Closed-walk bounds for the Γ-matrix Kitaev model on a bond-depleted checkerboard lattice, K = (3, 3, 1)

Spins 3/2, each with five anticommuting Hermitian matrices Γ that square to 1, sit on an infinite checkerboard lattice with 1/3 of its bonds removed. Its 2D cell has two sites (A, B), and B(0,1) is B shifted by (0,1) cells. Each cell's four bonds form three symmetry classes:
class 1, K₁ = 3: A–B, A–B(0,1) (making chains)
class 2, K₂ = 3: A–A(0,1) (making chains)
class 3, K₃ = 1: B–B(1,0) (making chains)
A site uses a different Γ for each of its bonds in H = Σ K ΓᵢΓⱼ. Bound the ground-state energy per site, e, without assuming a flux sector.

Bounds are rounded outwards (lower ones down, upper ones up). Gaps come from the printed bounds.

Kitaev's mapping turns H into free Majorana fermions with conserved bond signs uᵢⱼ = −uⱼᵢ = ±1. For the best signs, e = −⟨|ε|⟩/2, averaged over the eigenvalues ε of Mᵢⱼ = iKuᵢⱼ. Row sums show |ε| ≤ 12. The moments μₙ = ⟨εⁿ⟩ count closed walks, and odd loops cancel against their reverses. Let w₁, w₂, w₃, w₄, w₅, w₆, w₇ be the mean product of iu around these loops, from −1 (π flux) to 1:
w₁: A–B–B(1,0)–A(1,0)–B(1,1)–B(0,1), one hexagon a cell
w₂: A–B–B(1,0)–A(1,−1)–A(1,0)–B(1,1)–B(0,1)–A(0,1), two octagons a cell
w₃: A–B–B(1,0)–A(1,0)–A(1,1)–B(1,1)–B(0,1)–A(0,1), two octagons a cell
w₄: A–B–B(1,0)–A(1,0)–A(1,1)–B(1,2)–B(0,2)–A(0,1), one octagon a cell
w₅: A–A(0,1)–A(0,2)–B(0,2)–B(1,2)–A(1,1)–B(1,1)–B(0,1), one octagon a cell
w₆: A–B–B(1,0)–A(1,−1)–A(1,0)–A(1,1)–B(1,1)–B(0,1), one octagon a cell
w₇: A–B–B(1,0)–B(2,0)–A(2,0)–B(2,1)–B(1,1)–B(0,1), one octagon a cell
With ΣK² = 36 at A and 20 at B,
  μ₂ = 28
  μ₄ = 1452
  μ₆ = 87085 + 486w₁
  μ₈ = 5557508 + 73872w₁ + 11664w₂ + 11664w₃ + 5832w₄ + 5832w₅ + 5832w₆ + 648w₇
  μ₁₀ = 367086033 + 8202870w₁ + 2187000w₂ + 2187000w₃ + 1224720w₄ + 1093500w₅ + 1093500w₆ + 123120w₇ + 1167210v
where −1 ≤ v ≤ 1 averages the 25 further loops a cell that 10 steps can trace.

Cauchy–Schwarz gives e ≥ −√μ₂/2 ≥ −2.6458. An even polynomial that touches t = |ε| from above at 3 and 8 uses more:
  83520 + 13465t² − 170t⁴ + t⁶ − 63888t = (t − 3)²(t − 8)²(145 + 22t + t²) ≥ 0.
Averaging gives 63888⟨|ε|⟩ ≤ 300785 + 486w₁, which is at most 301271, at w₁ = 1. So e ≥ −301271/127776 > −2.3579.

For a trial sector, take u = 1 along each bond as listed, but −1 on A–B, A(1,0)–B(1,1) and A(1,0)–A(1,1), repeated by (2,0) and (0,1). Then w₁ = 1, w₂ = −1, w₃ = −1, w₄ = −1, w₅ = −1, w₆ = −1 and w₇ = 1, and this sector has μ₄ = 1452 and μ₆ = 87571. Hölder's inequality gives e ≤ −√(μ₂³/μ₄)/2 ≤ −1.9441, and polynomials under |ε| of degree 8, 12 and 60 give −2.1517, −2.2165 and −2.2834. An uncertified band sum is −2.2854.

Any even polynomial above |ε| on [0, 12] bounds e from below once every loop is given its worst flux. A linear program picks one of each degree, and Sturm's theorem checks it. The last two columns describe the uncertified optimum, and like the gap they use the loop relations.
degree | loop types | e ≥ | with loop relations | relative gap to −2.2834 | touches at t | w₁, w₂, w₃, w₄
2 | 0 | −2.6458 | −2.6458 | 16% | 5.3 | –
4 | 0 | −2.5303 | −2.5303 | 11% | 4.7, 12.0 | –
6 | 1 | −2.3570 | −2.3570 | 3.2% | 2.9, 7.9 | 1
8 | 7 | −2.3460 | −2.3459 | 2.7% | 2.7, 7.7, 12.0 | 1, −1, −1, −1
10 | 24 | −2.3213 | −2.3152 | 1.4% | 2.2, 5.8, 8.2 | 1, −1, −1, −1
12 | 88 | −2.3201 | −2.3118 | 1.2% | 2.1, 5.6, 8.2, 12.0 | 1, −1, −1, −1
14 | 403 | −2.3186 | −2.3004 | 0.74% | 1.8, 4.5, 7.2, 8.4 | 1, −1, −1, −1
Two loops of type 1 merge into one of type 7, whose sign is their product. That relation requires 2w₁ − w₇ ≤ 1. Without the relations, the optimum at degree 10 has w₁ = 1 and w₇ = −1, which makes the left side 3.

The best lower bound is the table's entry for degree 14 with loop relations, from a separate polynomial that isn't printed. So −2.3004 ≤ e ≤ −2.2834. The 0.017 between the bounds is too wide for this energy argument to fix the sign of w₁, w₂ or w₃. Only w₁, w₂ and w₃ were tested in this way.